The Neumann gap of a polyomino of 26 squares

· · A B C · D · · · ·
· · E F G H I · J · K
· · L M N O P Q R S T
U V W · X Y Z · · · ·

With ∂ψ/∂n = 0 on the boundary of these 26 unit squares, the continuum −∇² has λ₁ = 0. Bound λ₂. Does the Payne–Weinberger bound for convex regions survive?

Bounds are rounded outwards (lower ones down, upper ones up). Widths come from the printed bounds.

Let m be the mean of ψ on a square. Over adjacent pairs, Σ(m − m′)² ≤ ∫|∇ψ|², and the variance within the squares is at most ∫|∇ψ|²/π². Adding the variances between and within them gives 1/λ₂ ≤ 1/a + 1/π², where a is the gap of the squares' graph Laplacian.

Dropping AE, BF, EL, FM, GN, IP, XY and YZ leaves a tree. Join every pair of squares by its path. By Cauchy–Schwarz, 26/a is at most the largest total length of the paths through one link.

link | smaller side | sizes | each side's summed distances to it | total length
HO | ABCDEFGHI | 9, 17 | 18, 51 | 9×17 + 17×18 + 9×51 = 918
OP | JKPQRSTZ | 8, 18 | 19, 51 | 8×18 + 18×19 + 8×51 = 894
NO | LMNUVWX | 7, 19 | 16, 55 | 7×19 + 19×16 + 7×55 = 822
PQ | JKQRST | 6, 20 | 12, 70 | 6×20 + 20×12 + 6×70 = 780
GH | ABCEFG | 6, 20 | 9, 71 | 6×20 + 20×9 + 6×71 = 726
QR | JKRST | 5, 21 | 7, 90 | 5×21 + 21×7 + 5×90 = 702
MN | LMUVW | 5, 21 | 10, 75 | 5×21 + 21×10 + 5×75 = 690
LM | LUVW | 4, 22 | 6, 96 | 4×22 + 22×6 + 4×96 = 604
LW | UVW | 3, 23 | 3, 118 | 3×23 + 23×3 + 3×118 = 492
RS | KST | 3, 23 | 3, 112 | 3×23 + 23×3 + 3×112 = 474
CG | ABC | 3, 23 | 3, 94 | 3×23 + 23×3 + 3×94 = 420
VW | UV | 2, 24 | 1, 141 | 2×24 + 24×1 + 2×141 = 354
ST | KT | 2, 24 | 1, 135 | 2×24 + 24×1 + 2×135 = 342
BC | AB | 2, 24 | 1, 117 | 2×24 + 24×1 + 2×117 = 306
FG | EF | 2, 24 | 1, 97 | 2×24 + 24×1 + 2×97 = 266
HI | DI | 2, 24 | 1, 83 | 2×24 + 24×1 + 2×83 = 238
UV | U | 1, 25 | 0, 165 | 25 + 165 = 190
KT | K | 1, 25 | 0, 159 | 25 + 159 = 184
AB | A | 1, 25 | 0, 141 | 25 + 141 = 166
EF | E | 1, 25 | 0, 121 | 25 + 121 = 146
JR | J | 1, 25 | 0, 117 | 25 + 117 = 142
DI | D | 1, 25 | 0, 107 | 25 + 107 = 132
NX | X | 1, 25 | 0, 89 | 25 + 89 = 114
PZ | Z | 1, 25 | 0, 87 | 25 + 87 = 112
OY | Y | 1, 25 | 0, 77 | 25 + 77 = 102

So a ≥ 13/459 and λ₂ ≥ 0.0282. The full Laplacian has the diagonal (2, 3, 2, 1, 3, 4, 4, 3, 3, 1, 1, 3, 3, 4, 4, 4, 2, 3, 2, 2, 1, 2, 2, 2, 3, 2). With 0.0651 taken off it, the pivots are 1.93, 2.42, 1.52, 0.935, 2.28, 2.70, 2.59, 2.55, 1.47, 0.935, 0.935, 2.33, 1.74, 2.47, 2.75, 2.57, 1.55, 1.22, 1.11, −0.032, 0.935, 0.865, 0.066, 0.726, 0.205, 1.31. Only T's is negative, so a > 0.0651 and λ₂ ≥ 0.0646. From above, try a bilinear ψ with these corner values:

  ·   ·  −7  −7  −6  −5   0   0   ·   ·   ·   ·
  ·   ·  −7  −7  −6  −4   0   0  14  13  21  21
  ·   ·  −8  −7  −5  −3   0   3  11  15  20  21
−12 −11 −10  −8  −4  −2   0   3  10  15  19  20
−12 −11 −10 −10  −3  −2   0   1   ·   ·   ·   ·

Summed from A to Z, ∫|∇ψ|² = (0 + 6 + 16 + 0 + 4 + 16 + 30 + 76 + 36 + 40 + 4 + 28 + 58 + 30 + 40 + 54 + 340 + 124 + 124 + 12 + 6 + 6 + 16 + 16 + 24 + 34)/6 = 190, ∫ψ² = (1764 + 1524 + 1000 + 0 + 1894 + 1414 + 744 + 148 + 36 + 6334 + 15502 + 2464 + 1324 + 456 + 76 + 108 + 1810 + 5914 + 10774 + 14406 + 4764 + 3972 + 3256 + 280 + 48 + 52)/36 = 2224 and ∫ψ = 5/4. Without its mean, ψ gives λ₂ ≤ 0.0855. On triangles of diameter h, Crouzeix–Raviart elements with Liu's correction, and conforming linear ones, give these lower and upper bounds:

h | edges | lower | upper | width/upper | time
1 | 175 | 0.0693 | 0.0851 | 19% | 10 ms
1/2 | 662 | 0.0734 | 0.0799 | 8.1% | 20 ms
1/4 | 2572 | 0.0753 | 0.0779 | 3.3% | 40 ms
1/8 | 10136 | 0.0760 | 0.0771 | 1.4% | 0.3 s (also bounding λ₃ to λ₆)

The farthest corners are 11 apart across and 3 in height. For a convex region, Payne and Weinberger would give λ₂ ≥ π²/130 = 0.0759. Here it happens to hold, since λ₂ ≥ 0.0760.